Making a bootstrap see the offset charge of two capacitively coupled Josephson junctions

Superconducting islands 1 and 2 and the ground, 0, are joined by the junctions 1–2 and 2–0. A junction of the default area, 1, has capacitance C and Josephson energy 1, in units of e²/2C. A further capacitance 2C joins each of 1–0 and 2–0. H = 4(n − g)ᵀc⁻¹(n − g) + V, where c is the capacitance matrix in units of C, nⱼ = −i ∂/∂φⱼ counts Cooper pairs, with no cut-off, the offset charges are g = (0.1, 0), and
  V = −cos φ₂ − cos(φ₁ − φ₂).
Bound the ground energy E₀.

Bounds, including those on ε and the shift, are rounded outwards (lower ones down, upper ones up). Gaps and percentages come from the printed numbers.

Here c = [3, −1; −1, 4], so the charging energy at g = 0 is (16n₁² + 8n₁n₂ + 12n₂²)/11. With the offsets it is (400n₁² + 200n₁n₂ + 300n₂² − 80n₁ − 20n₂ + 4)/275. With uⱼ = exp(iφⱼ), n − g has the same commutators as n, so squares alone can't prove more than the ground energy at g = 0. But charges are integers, which makes each of these products P nonnegative:
  n₁(n₁ − 1), n₂(n₂ − 1), (n₁ + n₂)(n₁ + n₂ − 1), (n₁ − n₂)(n₁ − n₂ − 1)

The bound that ignores the offset is min ε, where ε is the local energy of any exp F at g = 0. Take
  F = 0.5 cos φ₂ + 0.3 cos(φ₁ − φ₂)
  ∂₁F = −0.3 sin(φ₁ − φ₂)
  ∂₂F = −0.5 sin φ₂ + 0.3 sin(φ₁ − φ₂)
  ε = (−24 − 12 cos φ₁ − 50 cos φ₂ − 50 cos(φ₁ − φ₂) + 15 cos 2φ₂ + 12 cos(φ₁ − 2φ₂) + 9 cos(2φ₁ − 2φ₂))/110
A sum of squares proves ε ≥ −0.98, so E₀ ≥ −0.98. With more harmonics,
  F = 0.1 cos φ₁ + 0.65 cos φ₂ + 0.42 cos(φ₁ − φ₂) − 0.03 cos 2φ₂ − 0.01 cos(φ₁ − 2φ₂) − 0.02 cos(2φ₁ − 2φ₂)
  ε = (−22095 − 3036 cos φ₁ − 15592 cos φ₂ + 304 cos 2φ₁ + 2308 cos(φ₁ + φ₂) − 11970 cos(φ₁ − φ₂) + 5515 cos 2φ₂ + 3560 cos(2φ₁ − φ₂) − 120 cos(φ₁ + 2φ₂) + 8880 cos(φ₁ − 2φ₂) − 2340 cos 3φ₂ + 780 cos(2φ₁ − 2φ₂) − 1658 cos(φ₁ − 3φ₂) + 108 cos 4φ₂ − 240 cos(3φ₁ − 2φ₂) − 1628 cos(2φ₁ − 3φ₂) + 60 cos(φ₁ − 4φ₂) − 1680 cos(3φ₁ − 3φ₂) + 108 cos(2φ₁ − 4φ₂) + 56 cos(3φ₁ − 4φ₂) + 80 cos(4φ₁ − 4φ₂))/55000
Now ε ≥ −0.76, so E₀ ≥ −0.76. On the charge states (−1, 1), (0, −1), (0, 0), (0, 1), (1, −1),
  H = [564/275, 0, −0.5, 0, 0; 0, 324/275, −0.5, 0, 0; −0.5, −0.5, 4/275, −0.5, −0.5; 0, 0, −0.5, 284/275, 0; 0, 0, −0.5, 0, 444/275],
and the vector (0.2, 0.3, 1, 0.32, 0.24) gives E₀ ≤ −0.51.

Level L imposes ⟨O†O⟩ ≥ 0 on products of up to L of V's exponentials, or up to L − 1 and one charge, and ⟨O†PO⟩ ≥ 0 on products of up to L − 1. The duals are checked exactly. The gap is the distance to the best upper bound, relative to the shift E₀(g) − E₀(0) ≈ 0.00816.

L | free moments | lower bound without P | with P | gap | seconds
1 | 15 | −0.8321 | −0.8321 | 27 | 0.03
2 | 67 | −0.6443 | −0.6395 | 3.1 | 0.1
3 | 167 | −0.625471 | −0.617833 | 0.40 | 2
4 | 315 | −0.62305 | −0.61492 | 0.042 | 17

A trial state with all |nⱼ| ≤ 15 gives E₀ ≤ −0.61458. At g = 0, the last bound without P and a similar trial state put E₀(0) in [−0.62305, −0.62274], so the shift lies in [0.00782, 0.00847]. At level 2 the heaviest term with P is about 0.18 O†PO, with P = n₁(n₁ − 1) and O ≈ 1 + 0.2u₂ − 0.2u₂⁻¹ − 0.1u₁u₂⁻¹ − 0.2u₁⁻¹u₂, rounded to tenths and without any smaller terms.

kept at level 3 (selected cases) | lower bound | part of the full gain
no P | −0.625471 | 0%
only ⟨P⟩ ≥ 0 | −0.625471 | 0%
⟨O†PO⟩ with up to one exponential | −0.620585 | 64.0%
only single islands' P | −0.618289 | 94.0%
only P = n₁(n₁ − 1) | −0.618294 | 94.0%
only P = n₂(n₂ − 1) | −0.625471 | 0%
only P = (n₁ + n₂)(n₁ + n₂ − 1) | −0.623484 | 26.0%
everything | −0.617833 | 100%

The last optimum without P has ⟨n⟩ = g, and its least ⟨P⟩ is ⟨n₁(n₁ − 1)⟩ = 0.043, so ⟨P⟩ ≥ 0 by itself doesn't exclude it.

As the first offset varies:

g₁ | E₀, from level 3 and a trial state
0 | [−0.6255, −0.6227]
0.2 | [−0.5949, −0.5916]
0.3 | [−0.5619, −0.5591]
0.4 | [−0.5316, −0.5282]